Blume–Emery–Griffiths model on the trillium lattice, with J₁, J₂, J₃, K₁, h and D

The infinite trillium lattice has sites (2,1,−1), (0,0,0), (−1,2,1), (1,−1,2), repeated with periods (4,0,0), (0,4,0) and (0,0,4), with metric R² = x² + y² + z². Each site has a spin S = 0 or ±1, and H = Σ J SᵢSⱼ + Σ K Sᵢ²Sⱼ² + Σ D Sᵢ² − Σ h Sᵢ, counting each pair once, with couplings labelled by symmetry class.

class | R² | example | pairs per site
1 | 6 | (2,1,−1) to (0,0,0) | 3
2 | 14 | (0,0,0) to (3,2,1) | 6
3 | 16 | (0,0,0) to (4,0,0) | 3

Bound the ground-state energy per site, E₀, for (J₁, J₂, J₃, K₁, h, D) = (10, −1, −2, −11, 34, 27), (10, −4, 1, 7, 29, 28), (4, 2, 2, 1, 50, 7) and (5, 1, 2, 2, 19, 14).

With spatial averages M = ⟨S⟩, Q = ⟨S²⟩, C = ⟨SᵢSⱼ⟩ and X = ⟨Sᵢ²Sⱼ²⟩, the energy per site is E = 3J₁C₁ + 6J₂C₂ + 3J₃C₃ + 3K₁X₁ − hM + DQ. An inequality that holds in every state of a small cluster can be averaged over all the cluster's symmetry images. That makes it a linear constraint on these moments in any configuration, periodic or not. Below, a, b, c, … are the values on a cluster's sites, in order, and brackets give the classes of their pairs. Each step adds a constraint that the last optimum violates, and minimizes E again. The steps were picked from a wider search, with the final certificate known.

For (10, −1, −2, −11, 34, 27), E = −34M + 27Q + 30C₁ − 6C₂ − 6C₃ − 33X₁. Term by term, E ≥ −109 at the moments (M, Q, C₁, C₂, C₃, X₁) = (1, 0, −1, 1, 1, 1).
On the site a (0,0,0), the integer N = a has ⟨N⟩ = M and ⟨N²⟩ = Q, so N(N−1) ≥ 0 gives L₁ = −M + Q ≥ 0. It was −1 at the last optimum; now linear programming gives E ≥ −82 at (1, 1, −1, 1, 1, 1).
On (2,1,−1), (0,0,0) [in class 1], (a+b)(a+b−1) ≥ 0 gives L₂ = −M + Q + C₁ ≥ 0. It was −1; now E ≥ −52 at (1, 1, 0, 1, 1, 1).
On the sites of L₂, (a+b−1)(a+b−2) ≥ 0 gives L₃ = 1 − 3M + Q + C₁ ≥ 0. It was −1; now E ≥ −50 at (1/2, 1, −1/2, 1, 1, 1).
On the sites of L₂, −a − b + a² + b² + ab − a²b² ≥ 0 in all 3² states, so L₄ = −2M + 2Q + C₁ − X₁ ≥ 0. It was −1/2; now E ≥ −48 at (0, 1, −1, 1, 1, 1).
On the triangle a (0,0,0), b (4,0,0), c (3,2,1) [bc in class 1; ac in 2; ab in 3], (b+c−a)(b+c−a−1) ≥ 0 gives L₅ = −M + 3Q + 2C₁ − 2C₂ − 2C₃ ≥ 0. It was −3; now E ≥ −39 at (0, 1, −1, 1, −1/2, 1).
On (−2,1,−1), (0,0,0), (−1,2,1) [all pairs in class 1], (a+b+c)(a+b+c−1) ≥ 0 gives L₆ = −M + Q + 2C₁ ≥ 0. It was −1; now E ≥ −100/3 at (1/3, 1, −1/3, 1, 0, 1).
On the sites of L₅, b² + c² − ab − ac + bc − b²c² ≥ 0 in all 3³ states, so L₇ = 2Q + C₁ − C₂ − C₃ − X₁ ≥ 0. It was −1/3; now E ≥ −94/3 at (1/3, 1, −1/3, 1, −1/3, 1).
The certificate is E + 94/3 = (44/3)L₄ + (14/3)L₆ + 6L₇ + 19(1 − Q) + (37/3)(1 − X₁), in which no term is negative. From above, a search of periodic cells suggests S = −1 where z ≡ 0 mod 3; otherwise S = +1 (12-site cell). Per cell SᵢSⱼ sums to −12 over 36, 8 over 72 and 20 over 36 pairs, and the moments are (1/3, 1, −1/3, 1/9, 5/9, 1), so E₀ = −94/3.
Relative to the ordering energy (a uniformly random configuration’s energy minus this one’s), 10/3 + 94/3 = 104/3, the gap went 224%, 146%, 60%, 54%, 48%, 22%, 5.8%, 0, and dropping one constraint reopens it to 17% (L₄), 13% (L₆) or 5.8% (L₇). The simpler choice of S = −1 where x ≡ 2 mod 4; otherwise S = +1 (4-site cell) has moments (1/2, 1, 0, 0, 1, 1), so the certificate's nonzero term is L₆ = 1/2, and it lies (14/3)·(1/2) = 7/3 above the lower bound.

For (10, −4, 1, 7, 29, 28), E = −29M + 28Q + 30C₁ − 24C₂ + 3C₃ + 21X₁. With L₁ to L₇, E ≥ −55/2 at (1/2, 1/2, 0, 1, −1, 0).
On the tetrahedron a (0,0,0), b (3,2,1), c (1,3,2), d (2,1,3) [bc, bd, cd in 1; ab, ac, ad in 2], N = b+c+d−a has ⟨N⟩ = 2M and ⟨N²⟩ = 4Q + 6C₁ − 6C₂, so N(N−1) ≥ 0 gives L₈ = −M + 2Q + 3C₁ − 3C₂ ≥ 0. It was −5/2; now E ≥ −15/2 at (1/2, 1/2, 0, 1/6, −1, 0).
On (0,0,0), (4,0,0) [in class 3], (a+b)(a+b−1) ≥ 0 gives L₉ = −M + Q + C₃ ≥ 0. It was −1; now E ≥ −9/2 at (1/2, 1/2, 0, 1/6, 0, 0).
On the tetrahedron a (2,1,−1), b (0,0,0), c (4,0,0), d (3,2,1) [ab, ac, ad, cd in 1; bd in 2; bc in 3], N = a+b+c+d has ⟨N⟩ = 4M and ⟨N²⟩ = 4Q + 8C₁ + 2C₂ + 2C₃, so (N−1)(N−2) ≥ 0 gives L₁₀ = 1 − 6M + 2Q + 4C₁ + C₂ + C₃ ≥ 0. It was −5/6; now E ≥ −78/19 at (12/19, 12/19, 5/19, 9/19, 0, 0).
On the sites of L₂, −ab + a²b² ≥ 0 in all 3² states, so L₁₁ = −C₁ + X₁ ≥ 0. It was −5/19; now E ≥ −27/11 at (3/11, 3/11, 0, 1/11, 0, 0).
On a (2,1,−1), b (0,0,0), c (4,0,0), d (3,2,1), e (2,1,3) [ab, ac, ad, cd, de in 1; bd, be, ce in 2; ae, bc in 3], N = a+b+c+d+e has ⟨N⟩ = 5M and ⟨N²⟩ = 5Q + 10C₁ + 6C₂ + 4C₃, so (N−1)(N−2) ≥ 0 gives L₁₂ = 2 − 15M + 5Q + 10C₁ + 6C₂ + 4C₃ ≥ 0. It was −2/11; now E ≥ −12/5 at (3/10, 3/10, 0, 1/10, 1/10, 0).
The certificate is E + 12/5 = (9/2)L₁ + (46/5)L₈ + (9/5)L₁₀ + (39/5)L₁₁ + (3/10)L₁₂ + (66/5)X₁. Take S = +1 where z ≡ 0 mod 3; otherwise S = 0 (12-site cell). Per cell SᵢSⱼ sums to 0 over 36, 8 over 72 and 8 over 36 pairs, and the moments are (1/3, 1/3, 0, 1/9, 2/9, 0), so −12/5 ≤ E₀ ≤ −7/3. The gap, (3/10)·(2/9) = 1/15, comes from L₁₂ = 2/9. The search did not close it.
Relative to the ordering energy, 28 + 7/3 = 91/3, the gap went 83%, 17%, 7.1%, 5.8%, 0.40%, 0.22%, and dropping one constraint widens it to 63% (L₈), 1.3% (L₁₀), 5.8% (L₁₁) or 0.40% (L₁₂). Dropping just L₁ costs nothing. The simpler choice of S = +1 where x + y − z ≡ 2 mod 8; otherwise S = 0 (8-site cell) has moments (1/8, 1/8, 0, 0, 0, 0), so the certificate's nonzero terms are L₈ = 1/8, L₁₀ = 1/2 and L₁₂ = 3/4, and it lies (46/5)·(1/8) + (9/5)·(1/2) + (3/10)·(3/4) = 91/40 above the lower bound.

For (4, 2, 2, 1, 50, 7), E = −50M + 7Q + 12C₁ + 12C₂ + 6C₃ + 3X₁. With L₁ to L₁₂, E ≥ −34 at (1, 1, 1, −1, 1, 1).
On the sites of L₁₀, N = a+b+c+d has ⟨N⟩ = 4M and ⟨N²⟩ = 4Q + 8C₁ + 2C₂ + 2C₃, so (N−2)(N−3) ≥ 0 gives L₁₃ = 3 − 10M + 2Q + 4C₁ + C₂ + C₃ ≥ 0. It was −1; now E ≥ −148/5 at (21/25, 1, 1, −1, 2/5, 1).
On the sites of L₉, −a − b + ab ≥ −1 in all 3² states, so L₁₄ = 1 − 2M + C₃ ≥ 0. It was −7/25; now E ≥ −117/4 at (7/8, 1, 1, −1, 3/4, 1).
On a (2,1,−1), b (0,0,0), c (4,0,0), d (3,−2,1), e (3,2,1), f (2,1,3) [ab, ac, ae, cd, ce, ef in 1; ad, bd, be, bf, cf, df in 2; af, bc, de in 3], N = a+b+c+d+e+f has ⟨N⟩ = 6M and ⟨N²⟩ = 6Q + 12C₁ + 12C₂ + 6C₃, so (N−3)(N−4) ≥ 0 gives L₁₅ = 2 − 7M + Q + 2C₁ + 2C₂ + C₃ ≥ 0. It was −19/8; now E ≥ −81/5 at (4/5, 1, 2/5, 2/5, 1, 2/5).
On a (2,1,−1), b (0,0,0), c (4,0,0), d (3,−2,1), e (3,2,1), f (1,−1,2), g (2,1,3) [ab, ac, ae, bf, cd, ce, df, eg, fg in 1; ad, af, bd, be, bg, cf, cg, dg, ef in 2; ag, bc, de in 3], N = a+b+c+d+e+f+g has ⟨N⟩ = 7M and ⟨N²⟩ = 7Q + 18C₁ + 18C₂ + 6C₃, so (N−4)(N−5) ≥ 0 gives L₁₆ = 20 − 63M + 7Q + 18C₁ + 18C₂ + 6C₃ ≥ 0. It was −3; now E ≥ −123/8 at (5/8, 5/8, 1/3, 5/12, 1/4, 1/3).
The certificate is E + 123/8 = (1/4)L₁ + 3L₁₁ + L₁₃ + (5/8)L₁₄ + (17/8)L₁₅ + (3/8)L₁₆. Take S = 0 at (2,1,−5), (1,3,−2), (0,0,0), (0,12,0), (−5,−2,1), (3,2,1), (1,−9,2), (1,−1,2), (−2,1,3); otherwise S = +1, with periods (4,0,4), (0,4,4), (8,8,−8) (24-site cell). Per cell SᵢSⱼ sums to 24 over 72, 60 over 144 and 18 over 72 pairs, which matches the optimum, so E₀ = −123/8.
Relative to the ordering energy, 6 + 123/8 = 171/8, the gap went 87%, 67%, 65%, 3.9%, 0, and dropping one constraint reopens it to 7.6% (L₁₁), 0.88% (L₁₃), 2.9% (L₁₄), 1.1% (L₁₅) or 3.9% (L₁₆). Dropping just L₁ costs nothing. As X₁ = 1/3 − (5/6)L₁ + L₁₁ + (1/3)L₁₃ − (2/3)L₁₄ + (4/3)L₁₅ − (1/6)L₁₆, any configuration within ε of E₀ has 1/3 − (10/3)ε ≤ X₁ ≤ 1/3 + (32/51)ε.

For (5, 1, 2, 2, 19, 14), E = −19M + 14Q + 15C₁ + 6C₂ + 6C₃ + 6X₁. With L₁ to L₁₆, E ≥ −7/3 at (−2/3, 0, −1/3, −1, −2/3, 0).
On the sites of L₂, ab + a²b² ≥ 0 in all 3² states, so L₁₇ = C₁ + X₁ ≥ 0. It was −1/3; now E ≥ −2 at (0, 0, 0, −1/3, 0, 0).
On (0,0,0), (3,2,1) [in class 2], (a+b)(a+b−1) ≥ 0 gives L₁₈ = −M + Q + C₂ ≥ 0. It was −1/3; now E ≥ −1 at (1/5, 1/5, 0, 0, 0, 0).
On the sites of L₁₆, N = a+b+c+d+e+f+g has ⟨N⟩ = 7M and ⟨N²⟩ = 7Q + 18C₁ + 18C₂ + 6C₃, so (N−1)(N−2) ≥ 0 gives L₁₉ = 2 − 21M + 7Q + 18C₁ + 18C₂ + 6C₃ ≥ 0. It was −4/5; now E ≥ −3/4 at (1/4, 1/4, 0, 1/12, 0, 0).
The certificate is E + 3/4 = (51/8)L₁ + (3/4)L₆ + (1/4)L₈ + (15/4)L₉ + 6L₁₇ + (3/8)L₁₉. Take S = +1 where 2x + 2y + z ≡ 0, 1, 11 mod 12; otherwise S = 0 (12-site cell). Per cell SᵢSⱼ sums to 0 over 36, 6 over 72 and 0 over 36 pairs, which matches the optimum, so E₀ = −3/4.
Relative to the ordering energy, 12 + 3/4 = 51/4, the gap went 12%, 9.8%, 2.0%, 0, and dropping one constraint reopens it to 17% (L₉) or 2.0% (L₁₉). Dropping just L₁, L₆, L₈ or L₁₇ costs nothing. For general couplings the multipliers are (12K₁ + 5h + 3D − 12J₁ − 2J₂ − 24J₃)/8 on L₁, (6J₁ + 30J₂ − 6K₁ − 9h + 9D)/4 on L₆, (3h − 14J₂ − 3D)/4 on L₈, (6J₂ + 12J₃ − 3h + 3D)/4 on L₉, 3K₁ on L₁₇ and (h − 2J₂ − D)/8 on L₁₉. Varying J₂ alone, the proof holds for 9/10 ≤ J₂ ≤ 15/14.

The searches whose results were kept took 0.5 s.